Random isotopes in a harmonic ladder with unequal legs: the zero-point energy

Atoms of mass 1 on the infinite ladder with unequal legs (one leg of A sites and one of B sites) have one displacement x each. An A site (1/2 of all) has 2 AA bonds and 1 rung bond, and a B site has 2 BB bonds and 1 rung bond. A bond costs ½K(x_i − x_j)², with K = 1 (AA), 3 (BB) and 1 (rung). Independently, with probability 2/3, each B atom has its mass multiplied by 1/2.
Bound the quantum ground-state energy per atom, e, with ħ = 1.

Bounds and ranges, including those in percent, are rounded outwards (lower ends down, upper ends up). Gaps and other percentages come from the printed bounds.

Let ξ = 1 or 2 be the factor on a B atom's inverse mass, so that ξ_k = ⟨ξᵏ⟩ = 5/3, 3, 17/3, 11. With D the force-constant matrix in mass-weighted coordinates, e = ½ tr √D per atom. This is 1.021263 to 1.021319 if every ξ = 1, and 1.275984 to 1.276080 if every ξ = 2. It is jointly concave in the ξ's and, as a trace norm, jointly convex in their square roots. By Jensen's inequality, the uniform crystal with ξ = 5/3 gives e ≤ 1.20016, and that with ξ = 1.628 ≤ ⟨√ξ⟩² gives e ≥ 1.19079. With Φ the force constants, D has the spectrum of D′ = √Φ M⁻¹ √Φ, which is linear in the ξ's. Raising one ξ lowers D′^(−1/2), and with it the slope of e in any other, so e is also concave in the probability. Two pure domains thus give e ≥ 1/3 × 1.021263 + 2/3 × 1.275984 ≥ 1.19107.

At most μ₀ = 1 mode per atom can have ω > 0. The moments μ_k = tr Dᵏ per atom are sums over closed walks on the atoms. Staying has the weight 3/m on A and 7/m on B, and stepping along a bond −K/m. Using one B atom j times brings a factor ξ_j:
μ₁ = 3/2 + (7/2)ξ₁ = 22/3
μ₂ = 11/2 + ξ₁ + (49/2)ξ₂ + 9ξ₁² = 317/3
μ₃ = 45/2 + (9/2)ξ₁ + (21/2)ξ₂ + (343/2)ξ₃ + 189ξ₁ξ₂ = 5935/3
μ₄ = 195/2 + 22ξ₁ + 43ξ₂ + 12ξ₁² + 98ξ₃ + 36ξ₁ξ₂ + (2401/2)ξ₄ + 1764ξ₁ξ₃ + 963ξ₂² + 162ξ₁²ξ₂ = 122743/3

Now 2e sums ω over the modes, and μ_k sums ω²ᵏ. By Hölder's inequality, e ≤ ½√(μ₀μ₁) ≤ 1.3541 and e ≥ ½√(μ₁³/μ₂) ≥ 0.9659. Polynomials that are nonnegative for ω ≥ 0 and have no odd power beyond ω, summed over the modes, do better:
(ω − 2)²(ω − 4.5)²(ω² + 13ω + 51.25) = ω⁶ − 57.5ω⁴ + 1647.8125ω² − 4943.25ω + 4151.25 ≥ 0, so 9886.5e ≤ 4151.25μ₀ + 1647.8125μ₁ − 57.5μ₂ + μ₃, or e ≤ 1.2278.
ω(ω − 3)²(ω − 5)²(79ω³ + 1264ω² + 7201ω + 15360) = 79ω⁸ − 5597ω⁶ + 145549ω⁴ − 2066175ω² + 3456000ω ≥ 0, so 6912000e ≥ 2066175μ₁ − 145549μ₂ + 5597μ₃ − 79μ₄, or e ≥ 1.1013.

Such polynomials with n double roots need the moments up to μ_2n, and the best roots are Gauss nodes. The moments are exact, from an expansion in the fluctuations of ξ with the listed number of terms.
n | μ_2n/μ_(2n−1) | terms | e ≥ | e ≤ | gap/upper bound | seconds from n − 1 to n
2 | 20.7 | 97 | 1.126 | 1.226 | 8.2% | 0.003
3 | 22.3 | 277 | 1.164 | 1.210 | 3.8% | 0.003
4 | 23.0 | 706 | 1.1754 | 1.2019 | 2.2% | 0.005
5 | 23.5 | 1660 | 1.1810 | 1.1981 | 1.4% | 0.008
6 | 23.8 | 3740 | 1.1844 | 1.1963 | 0.99% | 0.01
8 | 24.3 | 17328 | 1.1875 | 1.1943 | 0.57% | 0.06
10 | 24.5 | 75096 | 1.1891 | 1.1935 | 0.37% | 0.2
12 | 24.7 | 314024 | 1.18998 | 1.19293 | 0.25% | 1
14 | 24.9 | 1287496 | 1.19050 | 1.19266 | 0.18% | 8
15 | 24.9 | 2595016 | 1.19068 | 1.19256 | 0.16% | 16
The moments haven't caught up with the lower bound from uniform crystals, and 1.19107 ≤ e ≤ 1.19256.

The random mixture lies at most 0.13% above two pure domains. At other probabilities, with n = 14 or the domains for the lower bound:
probability | μ₁ | μ₂ | e ≥ | e ≤ | excess over domains
0.1 | 5.35 | 49.34 | 1.04673 (domains) | 1.04780 | at most 0.11%
0.25 | 5.875 | 63.6875 | 1.08494 (domains) | 1.08637 | at most 0.14%
0.5 | 6.75 | 88.5 | 1.14862 (domains) | 1.15029 | at most 0.15%
0.75 | 7.625 | 114.4375 | 1.21230 (domains) | 1.21377 | at most 0.13%
0.9 | 8.15 | 130.54 | 1.25051 (domains) | 1.25163 | at most 0.090%